Weighted Anderson clusters for the spin-(1, 3/2, 1) Heisenberg trimerized chain

Each cell n ∈ ℤ has spins aₙ, bₙ and cₙ of lengths 1, 3/2 and 1 (ħ = 1), and

H = Σₙ [aₙ·bₙ + bₙ·cₙ − 0.5 cₙ·aₙ₊₁].

Bound the ground-state energy per cell, e, by sharing each coupling among its copies in a finite cluster, equally and then optimally.

Gaps and percentage ranges come from the printed, rounded bounds, and the ranges are rounded outwards (lower ends down, upper ends up).

If the translates of K add up to H, then e is at least K's lowest level. All bounds are verified and rounded outwards. On the consecutive sites a₁, b₁, c₁, a₂ (written a₁…a₂), equal shares give

K = a₁·b₁ + b₁·c₁ − (1/2) c₁·a₂.

The sectors of K begin at −4.149 for total spin ½ (5 multiplets), −4.8381 for 3/2 (7), −3.354 for 5/2 (6), −0.919 for 7/2 (3) and 2.5 for 9/2 (1). So e ≥ −4.839.

On a₁…c₂, equal shares give

K = (1/2) (a₁·b₁ + a₂·b₂ + b₁·c₁ + b₂·c₂) − (1/2) c₁·a₂.

The lowest sectors of K begin at −4.405 for total spin 0 (18 multiplets), −4.7901 for 1 (46), −4.150 for 2 (56) and −3.336 for 3 (48). So e ≥ −4.791.

The lowest multiplet has ⟨a₁·b₁⟩ = −2.30 and ⟨a₂·b₂⟩ = −2.11; ⟨b₁·c₁⟩ = −2.11 and ⟨b₂·c₂⟩ = −2.30. To first order, moving part of a positive coupling to a copy with a higher mean raises the level. Optimizing and rounding gives

K = 0.4 a₁·b₁ + 0.6 a₂·b₂ + 0.6 b₁·c₁ + 0.4 b₂·c₂ − 0.5 c₁·a₂.

The lowest sectors of K begin at −4.517 for total spin 0, −4.7764 for 1, −4.160 for 2 and −3.363 for 3. So e ≥ −4.777. This cluster's −4.776 in the table below uses the shares before rounding.

Matrix-product states of bond dimension χ give e ≤ −4.476 (χ = 2), −4.728 (χ = 4) and −4.732 (χ = 8 to 48). For 7 of the 14 clusters tried, picked by their results, the table has the lower bound with equal shares, that level's total spin, and the bound with optimized shares. A gap is the distance to −4.732 as a fraction of |e| ≈ 4.732.

cluster | spins | states | equal shares | total spin | gap | optimized | gap | time
a₁…a₂ | 4 | 108 | −4.839 | 3/2 | 2.3% | −4.839 | 2.3% | 0.02 s
c₁…a₃ | 5 | 324 | −4.810 | 5/2 | 1.6% | −4.810 | 1.6% | 0.02 s
a₁…c₂ | 6 | 1296 | −4.791 | 1 | 1.2% | −4.776 | 0.93% | 0.07 s
a₁…a₃ | 7 | 3888 | −4.789 | 2 | 1.2% | −4.769 | 0.78% | 0.2 s
c₁…c₃ | 7 | 3888 | −4.789 | 2 | 1.2% | −4.769 | 0.78% | 0.2 s
b₁…b₃ | 7 | 5184 | −4.999 | ½ | 5.6% | −4.805 | 1.5% | 0.2 s
c₁…a₄ | 8 | 11664 | −4.784 | 3 | 1.1% | −4.766 | 0.72% | 0.4 s

So −4.766 ≤ e ≤ −4.732. The lower bound comes from the row c₁…a₄, whose shares are listed below. Optimized, a₁…c₂ already beats the −4.784 of eight spins with equal shares. The cluster b₁…b₃, which cuts a₁·b₁ on the left and b₃·c₃ on the right, leaves an optimized gap of 0.073, which is 2.0 times the 0.037 of a₁…a₃, which cuts c₀·a₁ on the left and a₃·b₃ on the right.

On c₁…a₄, the rounded shares below, listed from left to right, prove e ≥ −4.766. At the optimum, some state of the lowest level gives all copies of a term one mean. The means are uncertified.

term | copies' means at equal shares | new shares | common mean at the optimum | trial state
aₙ·bₙ | −2.20, −2.24 | 0.46, 0.54 | −2.214 | −2.210
bₙ·cₙ | −2.24, −2.20 | 0.54, 0.46 | −2.214 | −2.210
cₙ·aₙ₊₁ | 0.75, 0.55, 0.75 | −0.07, −0.36, −0.07 | 0.676 | 0.625

The classical energy is −3.5, so fluctuations deepen it by 35.2 to 36.2%. Linear spin-wave theory gives −4.5943, above [−4.766, −4.732].

With coupling J on cₙ·aₙ₊₁, the cluster a₁…c₂ has these rounded best shares. The upper bounds use χ ≤ 16.

J | equal-share bound | shares of aₙ·bₙ | bₙ·cₙ | e ≥ | e ≤
−0.25 | −4.615 | 0.45, 0.55 | 0.55, 0.45 | −4.610 | −4.593
−0.75 | −4.995 | 0.4, 0.6 | 0.6, 0.4 | −4.969 | −4.901
−1 | −5.213 | 0.4, 0.6 | 0.6, 0.4 | −5.179 | −5.089
−1.5 | −5.673 | 0.35, 0.65 | 0.65, 0.35 | −5.620 | −5.501